Inner projections for two electrons on a sphere, with screened Coulomb repulsion

Two electrons on the surface of a sphere in ℝ³ have H = −½(∇₁² + ∇₂²) + V, with V = 2/(r + r³) along the chord r, for unit radius. E is the lowest level of symmetry ¹S, whose states are functions of r alone.

Bounds are rounded outwards (lower ones down, upper ones up). Gaps come from the printed numbers.

Write the state as f(r) times the free state with orbital momenta 0 and 0. On f, H = K + V, and means ⟨…⟩ have the weight r on [0, 2]. Here Krᵏ = ¼k(k + 2) rᵏ − k² rᵏ⁻², so Kr = −1/r + (3/4)r and Kr² = −4 + 2r². Its levels are 0, 2, 6, … ⟨Krᵏ⟩ = 0 and ⟨r⟩ = 4/3 give ⟨r⁻¹⟩ = 1, ⟨r²⟩ = 2, ⟨r³⟩ = 16/5, ⟨r⁴⟩ = 16/3, ⟨r⁵⟩ = 64/7, ⟨r⁶⟩ = 16 and ⟨r⁷⟩ = 256/9.

Schwarz's inequality gives V ≥ |g⟩⟨g|/⟨g²/V⟩ for any g. Choosing g = (K − ε)f makes this weaker repulsion solvable: it lifts as many of K's levels above ε as the quadratic form G = ⟨fg⟩ + ⟨g²/V⟩ has negative directions. Try f = 1 + 2r, with Kf = −2/r + (3/2)r and 1/V = (r + r³)/2:
⟨f²⟩ = ⟨1 + 4r + 4r²⟩ = 1 + 16/3 + 8 = 43/3
⟨f Kf⟩ = ⟨−2/r − 4 + (3/2)r + 3r²⟩ = −2 − 4 + 2 + 6 = 2
⟨(r + r³)f²⟩ = ⟨r + 4r² + 5r³ + 4r⁴ + 4r⁵⟩ = 4/3 + 8 + 16 + 64/3 + 256/7 = 1748/21
⟨(r + r³)f Kf⟩ = ⟨−2 − 4r − (1/2)r² − r³ + (3/2)r⁴ + 3r⁵⟩ = 2509/105
⟨(r + r³)(Kf)²⟩ = ⟨4/r − 2r − (15/4)r³ + (9/4)r⁵⟩ = 4 − 8/3 − 12 + 144/7 = 208/21.
So G ≈ 6.9524 − 38.229ε + 41.619ε², negative from 0.250 to 0.669. Hence E ≥ 0.668.

At ε = 0.679, one level must be lifted:
f = 1 + 3r + 0.24r²
g = −3/r − 1.639 + 0.213r + 0.31704r²
⟨fg⟩ ≈ ⟨−3/r − 10.639 − 5.424r + 0.56268r² + 1.0022r³ + 0.07609r⁴⟩ ≈ −16.133
⟨g²/V⟩ ≈ ⟨4.5/r + 4.917 + 5.2042r + 3.6168r² + 0.20722r³ − 1.2327r⁴ − 0.44669r⁵ + 0.06753r⁶ + 0.050257r⁷⟩ ≈ 16.104.
G ≈ −0.029 < 0, so E ≥ 0.679. Bazley's projection on 1, 2, 4, 8 and 16 of K's eigenfunctions gives 0.441, 0.617, 0.667, 0.6766 and 0.6793.

Building f from the first n of 1, r, r², …, with Rayleigh–Ritz in the same, encloses E. Gaps are relative to V's shift of this level, about 0.681.
n | lower | upper | gap | time
2 | 0.6763 | 0.6832 | 1.0% | 9 ms
3 | 0.6798 | 0.6817 | 0.28% | 10 ms
4 | 0.68130 | 0.68141 | 0.016% | 20 ms
6 | 0.6814007 | 0.6814024 | 0.00025% | 30 ms
8 | 0.6814023150 | 0.6814023198 | 7.0×10⁻⁷% | 40 ms
So 0.6814023150 ≤ E ≤ 0.6814023198.